From density inequalities to an energy bound: Ac⁶²⁺

Ac⁶²⁺ (cobalt-like actinium) has 27 electrons and a fixed nucleus, with H = Σᵢ(−½∇ᵢ² − 89/rᵢ) + W (continuum, nonrelativistic, atomic units), where W sums 1/rᵢⱼ over 351 pairs. A state with density ρ has kinetic energy T ≥ K∫ρ^(5/3) with K = 2.235 (Lieb–Thirring, with Frank, Hundertmark, Jex and Nam's constant), and ⟨W⟩ ≥ D(ρ) − C∫ρ^(4/3) with C = 1.68 (Lieb–Oxford), where D is the Hartree energy. Use them to bound Ac⁶²⁺'s lowest energy E.

Bounds are rounded outwards (lower ones down, upper ones up). Gaps and percentages come from the printed numbers.

The Hartree–Fock determinant [Ar] 3d⁹ ²D gives E ≤ −20340. It has T = 20341 against K∫ρ^(5/3) = 15017, and a repulsion 263 below its Hartree energy against the allowance C∫ρ^(4/3) = 567 (ρ spherically averaged). So Lieb–Thirring gives away 5324, or 26% of T, and Lieb–Oxford 304.

Without W, Lieb–Thirring gives E ≥ −1.471 × 89² × 27^(1/3) ≥ −34956, where the exact shells give −89²(2/2 + 8/8 + 17/18) ≥ −23323. To keep W, use D(ρ) ≥ ∫Vρ − D(σ), which drops D(ρ − σ) ≥ 0. Here σ is a sum of Gaussians of charges q and radii a, with the potential V = Σq erf(r/a)/r. Then E ≥ 27μ − D(σ) + ∫min[Kρ^(5/3) − Cρ^(4/3) − (89/r − V + μ)ρ], minimized over ρ at each point. With (q, a) = (0.27, 0.0026), (1.7, 0.012), (6.4, 0.038), (18.5, 0.1) and μ = −250, E ≥ −31496. That is still 8173 below the bare shells.

Instead, apply Lieb–Thirring only to a share ε of T, just to tame the concave term, and keep the rest exact. As f(ρ) = εKρ^(5/3) − Cρ^(4/3) ≥ −C²ρ/(4εK), that costs about εT + 27C²/(4εK) = 20341ε + 8.52/ε, which suggests ε ≈ 0.020. The full bound is best at ε = 0.02, which leaves 27 electrons in h = −0.49∇² − 89/r + V − C²/(0.08K), a shift of about 15.8. Then (q, a) = (1.3, 0.01), (6.3, 0.041), (19.6, 0.13) gives D(σ) ≤ 3094.2 (the unrounded sum of self-energies near 67.4, 386, 1179 and cross terms near 219, 221, 1022) and, per electron, the lower bounds 1s² −3639.9, 2s² −749.8, 2p⁶ −729.2, 3s² −291.2, 3p⁶ −282.0, 3d⁹ −265.9, so E ≥ −17822.1 − 3094.2 ≥ −20917.

A better line under f is a tangent to its convex envelope g, taken at the local value of σ: f(ρ) ≥ g(σ) + g′(σ)(ρ − σ). For ε = 0.027, g = f above ρ = (C/(2εK))³ = 2697, where the determinant has about 8.0 electrons. Now h = −0.4865∇² − 89/r + V + g′(σ), with (q, a) = (0.2, 0.0053), (1.2, 0.012), (6.3, 0.042), (19.5, 0.13). The tables give its terms at a few radii (adding V's parts as rounded), and then its filled levels beside the unscreened ones.

r | σ | V | g′(σ)
0.01 | 85200 | 20 + 91 + 166 + 169 = 446 | 96.2
0.02 | 21500 | 10 + 59 + 157 + 168 = 394 | 15.5
0.05 | 5080 | 4 + 24 + 114 + 161 = 303 | −8.79
0.1 | 935 | 2 + 12 + 63 + 141 = 218 | −11.7
0.2 | 149 | 1 + 6 + 31 + 95 = 133 | −11.7
0.5 | under 0.001 | 0.4 + 2.4 + 12.6 + 39.0 = 54.4 | −11.7

subshell | electrons | −89²/(1.946n²) | determinant's orbital energy | level ≥
1s | 2 | −4070 | −3613 | −3583.2
2s | 2 | −1018 | −743 | −743.8
2p | 6 | −1018 | −723 | −725.9
3s | 2 | −452 | −282 | −287.5
3p | 6 | −452 | −272 | −279.0
3d | 9 | −452 | −256 | −263.8

With D(σ) ≤ 3095.1 (the unrounded sum of self-energies near 3.01, 47.9, 377, 1167 and cross terms near 20.6, 33.6, 33.8, 195, 202, 1015) and ∫[σg′(σ) − g(σ)] ≤ 117.0, E ≥ −17632.6 − 3095.1 − 117.0 ≥ −20845. Other shares, with σ refitted, give:

ε | constant shift: E ≥ | tangent: E ≥ | gain
0.007 | −21439 | −21438 | 1
0.01 | −21135 | −21130 | 5
0.05 | −21307 | −20929 | 378
0.1 | −22396 | −21209 | 1187

Evaluating each step in the determinant splits the gap (uncertified):

step | constant, ε = 0.02 | tangent, ε = 0.027
Lieb–Oxford | 304.0 | 304.0
Lieb–Thirring on εT | 106.5 | 143.7
replacing f by a line | 159.7 | 51.4
D(ρ − σ) | 0.7 | 0.4
the rest (orbital relaxation, mesh and rounding) | 6.1 | 5.5

The pointwise, constant and tangent bounds miss the determinant by 55%, 2.8% and 2.5% of its energy. In the last, Lieb–Oxford causes 60% of the gap. The bound −20845 closes 83% of the bare shells' gap. Onsager's smearing, which needs no share of T, gives the best bound, E ≥ −20584. The pointwise, constant and tangent bounds took 0.2, 0.5 and 2 seconds, but the constant one started from the σ of Onsager's bound, which took 2.